20 electrons with spin and two valleys in a two-dimensional parabolic dot

N = 20 electrons with spin and two valleys have H = Σ½(pᵢ² + rᵢ²) + ΣV(rᵢⱼ) on ℝ², in oscillator units, with V = 10/r for each of 190 pair distances r. E is the ground-state energy.

Bounds are rounded outwards (lower ones down, upper ones up), and the constants in the Onsager bound in the safe direction. Gaps come from the printed numbers.

Filling shells gives 4 × 1 + 8 × 2 + 8 × 3 = 44 for V = 0, of which 43 is internal. Keeping fractions x of the internal kinetic energy and y of the trap leaves 43√(xy).

Tangent: convexity in r² gives 1/r ≥ 3/(2 × 5.9) − r²/(2 × 5.9³). Over 190 pairs that uses 20 × 10/5.9³ = 0.97381 of the trap, so E ≥ 1 + 43√0.02619 + 2850/5.9, at least 491.00.

Pairs: give them 0.9 of the kinetic energy and 0.99 of the trap, as 1.8p²/20 + 0.99r²/40 + 10/r each. Its levels are certified to be at least 2.6379 if even and 2.6406 if odd, and the Young diagram [4⁵] allows the most even pairs, (190 − 10)/2 = 90. So E ≥ 1 + 43√(0.1 × 0.01) + 90 × 2.6379 + 100 × 2.6406 ≥ 503.83. Giving them everything, as Hall and Post do, yields 505.04, which is better.

Onsager: centre a countercharge 20 on the centre of mass, ρ = 0, with surface density ∝ √(7.8² − ρ²). In the plane its potential is at least 15π(1 − ρ²/121.68)/7.8, and its self-energy is 120π/7.8. Spreading each electron on a sphere of radius 7.8/√60 costs at most √60/7.8. As field energy is positive, ΣV + 0.9930185 × ½Σρᵢ² ≥ 10 × (72.49829 − 19.86146) up to rounding, so E ≥ 1 + 43√0.0069815 + 526.36830, at least 530.96.

From above, average the C(12, 8) determinants of least quanta at internal frequency Ω. By relative quanta q, with 1/r in units of √(πΩ/2):
q | pairs | ⟨1/r⟩ | product
0 | 1095/22 | 1 | 49.773
1 | 840/11 | 1/2 | 38.182
2 | 360/11 | 1/2 | 16.364
3 | 290/11 | 3/8 | 9.886
4 | 105/22 | 3/8 | 1.790
The sum is 115.995, so the energy is 1 + 21.5(Ω + 1/Ω) + 1453.782√Ω, and Ω = 0.1 gives E ≤ 677.88.

Relative to the shift 677.88 − 44, the gaps are 29% for the tangent, 27% for pairs and 23% for Onsager, so 530.96 ≤ E ≤ 677.88.

For other N:
N | free | tangent point | tangent bound | radius | Onsager | Ω | upper
10 | 16 | 4.7 | 147.49 | 6.25 | 142.36 | 0.11 | 204.74
19 | 41 | 5.8 | 449.71 | 7.7 | 483.07 | 0.1 | 620.87
21 | 47 | 6 | 533.66 | 7.95 | 581.22 | 0.09 | 736.49
40 | 120 | 7.4 | 1595.59 | 9.85 | 1866.52 | 0.08 | 2200.85